Building the Kantorovich potential of five dipoles on 9 sites of a triangular lattice

A finite lattice model has five dipoles, at most one per site. Along two unit vectors at 60°, the sites are A (3,0), B (1,1), C (2,1), D (3,1), E (1,2), F (2,2), G (0,3), H (1,3), J (2,3):

     A
  B C D
   E F
  G H J

The dipolar pair energy 216/r³ is rounded to w = 216, 42, 27, 12, 8 at squared distances r² = 1, 3, 4, 7, 9. The mean occupations are ρ = A 0.7, B 0.35, C 0.55, D 0.25, E 0.75, F 0.25, G 0.65, H 0.75, J 0.75. A plan is a mixture of configurations (lists of occupied sites) with these means, and V is the least mean repulsion of any plan. No quantum state with these occupations has less.

The pair energies are
   B   C   D   E   F   G   H   J
A 42 216 216  27  42   8  12  12
B    216  27 216  42  42  27  12
C        216 216 216  27  42  27
D             42 216  12  27  42
E                216 216 216  42
F                     42 216 216
G                        216  27
H                            216

Given any potential u on the sites, call a configuration's repulsion minus its sum of u its net energy. If c is the lowest of the 126 net energies, averaging gives V ≥ c + Σ u_i ρ_i. Start from the Hartree potential Σ_{j≠i} w_ij ρ_j, rounded: u = A 241, B 384, C 566, D 425, E 612, F 730, G 393, H 566, J 303. The lowest is BDFGH, with c = 867 − 384 − 425 − 730 − 393 − 566 = −1631, so V ≥ −1631 + 2269.35 = 638.35.

If every lowest configuration has at most k dipoles in a set S, but ρ(S) > k, raising u on S by δ gains δ(ρ(S) − k), until a fuller configuration ties. Each step scans many sets for an S with a large gain. It lists the configurations that are lowest, then one that ties with them soonest and its present net energy.
1. S = EGHJ has ρ = 2.9 but gets 2 from BDFGH. BDEGJ has 3 there, at 678 − 384 − 425 − 612 − 393 − 303 = −1439, so δ = 192. Now u = (241, 384, 566, 425, 804, 730, 585, 758, 495), c = −2015, V ≥ 811.15.
2. S = ABCE has ρ = 2.35 but gets at most 2 from BDEGJ, BDFGH. ACEGJ has 3 there, at 818 − 241 − 566 − 804 − 585 − 495 = −1873, so δ = 142. Now u = (383, 526, 708, 425, 946, 730, 585, 758, 495), c = −2299, V ≥ 860.85.
3. S = ADGHJ has ρ = 3.1 but gets 3 from ACEGJ, BDEGJ. ADEGJ has 4 there, at 644 − 383 − 425 − 946 − 585 − 495 = −2190, so δ = 109. Now u = (492, 526, 708, 534, 946, 730, 694, 867, 604), c = −2626, V ≥ 871.75.
4. S = CH has ρ = 1.3 but gets at most 1 from ACEGJ, ADEGJ, BDEGJ. ACEHJ has 2 there, at 1026 − 492 − 708 − 946 − 867 − 604 = −2591, so δ = 35. Now u = (492, 526, 743, 534, 946, 730, 694, 902, 604), c = −2661, V ≥ 882.25.
5. S = BDEGH has ρ = 2.75 but gets 2 from ACEGJ, ACEHJ. ABFGH has 3 there, at 689 − 492 − 526 − 730 − 694 − 902 = −2655, so δ = 6. Now u = (492, 532, 743, 540, 952, 730, 700, 908, 604), c = −2673, V ≥ 886.75.
6. S = EGH has ρ = 2.15 but gets 2 from ABFGH, ACEGJ, ACEHJ. AEGHJ has 3 there, at 992 − 492 − 952 − 700 − 908 − 604 = −2664, so δ = 9. Now u = (492, 532, 743, 540, 961, 730, 709, 917, 604), c = −2691, V ≥ 888.1.
7. S = BE has ρ = 1.1 but gets 1 from ABFGH, ACEGJ, ACEHJ, AEGHJ. BDEHJ has 2 there, at 867 − 532 − 540 − 961 − 917 − 604 = −2687, so δ = 4. Now u = (492, 536, 743, 540, 965, 730, 709, 917, 604), c = −2695, V ≥ 888.5.
8. S = CDGH has ρ = 2.2 but gets 2 from ABFGH, ACEGJ, ACEHJ, AEGHJ, BDEHJ. CDEGJ has 3 there, at 867 − 743 − 540 − 965 − 709 − 604 = −2694, so δ = 1. Now u = (492, 536, 744, 541, 965, 730, 710, 918, 604), c = −2697, V ≥ 888.7.
9. S = BCEGH has ρ = 3.05 but gets 3 from ABFGH, ACEGJ, ACEHJ, AEGHJ, BDEHJ, CDEGJ. CEGHJ has 4 there, at 1245 − 744 − 965 − 710 − 918 − 604 = −2696, so δ = 1. Now u = (492, 537, 745, 541, 966, 730, 711, 919, 604), c = −2700, V ≥ 888.75.

The lowest configurations can now be mixed into ρ, and such a plan attains the bound:
probability | configuration | repulsion | sum of u
0.25 | ABFGH | 42 + 42 + 8 + 12 + 42 + 42 + 27 + 42 + 216 + 216 = 689 | 3389
0.25 | ACEHJ | 216 + 27 + 12 + 12 + 216 + 42 + 27 + 216 + 42 + 216 = 1026 | 3726
0.15 | CDEGJ | 216 + 216 + 27 + 27 + 42 + 12 + 42 + 216 + 42 + 27 = 867 | 3567
0.1 | ACEGJ | 216 + 27 + 8 + 12 + 216 + 27 + 27 + 216 + 42 + 27 = 818 | 3518
0.1 | AEGHJ | 27 + 8 + 12 + 12 + 216 + 216 + 42 + 216 + 27 + 216 = 992 | 3692
0.1 | BDEHJ | 27 + 216 + 27 + 12 + 42 + 27 + 42 + 216 + 42 + 216 = 867 | 3567
0.05 | CEGHJ | 216 + 27 + 42 + 27 + 216 + 216 + 42 + 216 + 27 + 216 = 1245 | 3945
Hence V = 0.25·689 + 0.25·1026 + 0.15·867 + 0.1·818 + 0.1·992 + 0.1·867 + 0.05·1245 = 888.75, which is 245.97 below the mean field, Σ_{i<j} w_ij ρ_i ρ_j ≈ 1134.72. Relative to that 245.97, the gap was 102% initially, 11% after step 2, 0.81% after step 5, 0.10% after step 7 and 0.020% after step 8.